Be³⁺ in an anisotropic trap, m = 1, odd in z: a short moment bootstrap, with its complete proof

An electron moves at distance r from a charge 4 fixed at the origin, and at distance ρ from the z axis. A harmonic trap centred on the origin has frequency 3 along z and 10 across. E is the lowest level with angular momentum 1 about the z axis that is odd in z. In atomic units
  H = −∇²/2 + V, with V = −4/r + 50ρ² + 9z²/2.
A large variational calculation gives a computed E, which guides the searches but is not used in the proofs. The task is to bound E from both sides without a basis set, by a proof that can be checked by hand.

The configurations are 0 ≤ ρ ≤ r, and V = −4/r + 9r²/2 + 91ρ²/2. The lowest state is unique and has no nodes beyond those that its symmetry forces, so it is χ times a function of r and ρ, where χ = (x + iy)z. As ∇²χ = 0, ∇²(χf) = χΔf, where Δf = ∇²f + 2∇χ·∇f/χ. Then
  |∇r|² = 1, |∇ρ|² = 1, ∇r·∇ρ = ρ/r, Δr = 6/r, Δρ = 3/ρ.

Let ψ be the lowest state, ⟨X⟩ the mean of X with weight |ψ|², and g = ∇ ln(ψ/χ). For any function f, ⟨f(H − E)⟩ = 0, which after integrating by parts reads
  ⟨f|g|²/2 + f(V − E) − Δf/4⟩ = 0.
For any vector field Y, integrating by parts gives
  ⟨Y·g + div Y/2⟩ = 0,
where div includes the weight |χ|², so that div(h∇v) = ∇h·∇v + hΔv. Here Y and ∇f must stay bounded near the charges, have no jumps, and grow at most like a power, so that no boundary term is left. The bootstrap keeps a few of these identities, forgets that they come from a wave function, and allows any probability distribution of the configuration and of g that satisfies them. The bound is the lowest energy of any allowed distribution. An identity that this distribution already satisfies can't improve it alone. One that it violates may not either, if other distributions tie with it. To prove a bound, add the identities with multipliers, so that f and Y become sums, and κ multiplies the virial theorem, ⟨|g|²/2 − V′/2⟩ = 0, where V′ is the derivative of V with respect to a dilation, which multiplies each term by its degree in length. Completing the square in g gives
  ⟨f(V − E) − κV′/2 − Δf/4 + div Y/2 − |Y|²/(2(f + κ))⟩ ≤ 0, provided that f ≥ 0 and f + κ ≥ 0.
So if the function in these brackets is nowhere negative with E₀ in place of E, then (E − E₀)⟨f⟩ ≥ 0, and E ≥ E₀. “Proved” means that this was verified rigorously for all configurations by Bernstein subdivision. Proved bounds are rounded outwards. Limits are for ε → 0⁺, and a vanishing probability can still add to a mean that is large there. The distributions are rounded, so they meet even the kept identities only to within about 3% of their terms.

Each round scans a list of 11 simple identities for single additions, taking each f with its matching Y. It also looks for groups, by adding all the identities up to some degree and, if they gain, dropping the least useful in turn. It sets aside additions that gain too little, are numerically doubtful, or would bring more than 6 new identities or 12 in all. Of the rest it keeps the one with the largest estimate of ln(old gap/new gap)/(n + 1), even if another has a better bound. Here n is the number of identities added, and the gap is to the computed E. Any other additions shown are picked afterwards, and only if their bounds are worse and don't nearly tie. The tests on the distributions also come afterwards, and play no part in the choice.

Start with (1) and (2):
  (1) f = 1: ⟨|g|²⟩/2 − 4⟨1/r⟩ + 9⟨r²⟩/2 + 91⟨ρ²⟩/2 − E = 0.
  (2) Y = ∇r: ⟨∇r·g⟩ + 3⟨1/r⟩ = 0.
With f = 1 and Y = 3∇r, E ≥ 4.6 is proved.

Round 1. Some of the candidate identities:
  (3) The virial theorem, from ⟨[H, G]⟩ = 0 for the generator G of dilations: ⟨|g|²⟩/2 − 2⟨1/r⟩ − 9⟨r²⟩/2 − 91⟨ρ²⟩/2 = 0.
  (4) f = r: ⟨r|g|²⟩/2 − 3⟨1/r⟩/2 − 4 + 9⟨r³⟩/2 + 91⟨rρ²⟩/2 − E⟨r⟩ = 0.
  (5) Y = r∇r: ⟨r∇r·g⟩ + 7/2 = 0.
  (6) Y = ρ∇ρ: ⟨ρ∇ρ·g⟩ + 2 = 0.
Adding identities to those kept so far would give (computed):
  (3): no gain (meaning under about 1% of what is left to gain)
  (4) and (5): E ≥ 5.9
  (6): E ≥ 16.5
  (5): E ≥ 5.9
Keep (6). With f = 1 and Y = 2.8∇r + 6ρ∇ρ, E ≥ 16.4 is proved.
The allowed distribution with the lowest energy is about this one (computed), which no wave function has:
  probability 0.62 at r = 0.533, ρ = 0.533 (perpendicular to the axis), with g = −2.8∇r − 3.2∇ρ
  probability 0.38 at r = 0.8, ρ = 0 (along the axis), with g = −2.8∇r

Round 2. Some of the candidate identities, tested on this distribution with E = 16.4:
  (3) as above.
    Here the left side is 12.6 − 3.3 − 1.9 − 8.0 ≈ −0.6.
  (5) as above.
    Here the left side is −2.83 + 3.50 ≈ 0.67.
Adding identities to those kept so far would give (computed):
  (3): no gain
  (5): E ≥ 17.68
Keep (5). The optimum is near f = 1 and Y = (1.42 + 2.49r)∇r + 6ρ∇ρ.
The search goes on, and adds identities in three more rounds. A short proof is then sought for each round in turn, from the last back, and this is the latest round that gives one. The best bound proved along the way, by Bernstein subdivision, is E ≥ 18.487, with f = 1 + 1.63r + 0.05ρ², Y = (2.317 + 5.06r + 4r² + 0.6ρ²)∇r + (4.124ρ + 12.64rρ)∇ρ and κ = 0.16.

For a short proof, settle for E₀ = 17.6. Try larger and larger scales for the multipliers, rounding them to whole numbers one at a time and optimizing the rest again. The shortest proof found has f = 9 and Y = (13 + 22r)∇r + 54ρ∇ρ. Then
  Δf = 0
  div Y = 78/r + 370
  |Y|² = (13 + 22r)² + 108ρ²(13 + 22r)/r + 2916ρ²
  U = f(V − E₀) − Δf/4 + div Y/2 = 3/r + 26.6 + 40.5r² + 409.5ρ²
No term of f is negative, so it remains to show that 2fU ≥ |Y|². Multiply by D = 5r, which is positive:
  2DU = 30 + 266r + 405r³ + 4095rρ²
  D|Y|² = 845r + 2860r² + 7020ρ² + 2420r³ + 26460rρ²
  N = D(2fU − |Y|²) = 270 + 1549r − 2860r² − 7020ρ² + 1225r³ + 10395rρ²
Put ρ = r − rv, with r ≥ 0 and 0 ≤ v ≤ 1. Then
  N = 270 + 1549r − 9880r² + 11620r³ + 14040r²v − 20790r³v − 7020r²v² + 10395r³v²
    Its terms come closest to cancelling near r = 1.3, v = 1, so try simple squares, including some that are small there, and choose among them by linear programming:
    = (1 − 2r)²(1 − v)²(263 + 2073r) + 52rv(5 − 4r)² + 132r(2 − 5r + 4rv)² + 270v(1 − rv)² + 261rv(1 − r)² + (1 − v)(7 + 263v + 481rv + 28r³ + 50r²v + 9r³v + 270r²v²)
In the final forms, every term is a product of squares and of factors that are nonnegative in the allowed ranges, so N ≥ 0 everywhere, and E ≥ 17.6.

For an upper bound, try ψ = χP exp(−S), with S = αr and P a polynomial. With the parameters optimized (computed), a constant polynomial gives 21.779. Add up to three more terms, one at a time, for as long as each closes at least 5% of the gap to the computed E and leaves the working short.
For the first of them, eight candidates are tried. The best, and a few of those that do clearly worse, would give:
  r: 20.677
  r² − ρ²: 19.907
  r⁴: 20.472
Keep r² − ρ².
The other seven are tried for the next term, and are listed in the same way:
  ρ²: 19.631
  rρ²: 19.812
  r: 19.482
Keep r.
The other six are tried for the next term, and are listed in the same way:
  ρ²: 19.096
  ρ⁴: 19.195
  rρ²: 19.059
  r²: 19.096
  r⁴: 19.107
Keep rρ².

Take S = 7r and P = 1 − 13(r² − ρ²) − 11r + 10rρ². By the variational principle E ≤ ⟨WP² + |∇P|²/2⟩/⟨P²⟩, where ⟨X⟩ is now the mean of X with weight |χ|² exp(−2S). Here
  W = V + ΔS/2 − |∇S|²/2 = 17/r − 49/2 + 9r²/2 + 91ρ²/2
  P² = 1 − 22r + 95r² + 26ρ² + 286r³ − 266rρ² + 169r⁴ − 558r²ρ² + 169ρ⁴ − 260r³ρ² + 260rρ⁴ + 100r²ρ⁴
  |∇P|²/2 = 121/2 + 286r − 286ρ²/r + 338r² − 668ρ² − 260rρ² + 260ρ⁴/r + 200r²ρ² + 250ρ⁴
Averaged over directions with weight |χ|², ρ² → 4r²/7, ρ⁴ → 8r⁴/21 and ρ⁶ → 64r⁶/231. The radial integral has the weight r⁶, with r from 0 to ∞. Every integrand is then a polynomial times an exponential, and ∫rⁿ exp(−kr) = n!/kⁿ⁺¹.
With the exact means, ⟨P²⟩ ≈ 33.0469 and ⟨WP² + |∇P|²/2⟩ ≈ 630.936, which proves E ≤ 19.093.

Together, 17.6 ≤ E ≤ 19.093, a window of 1.493.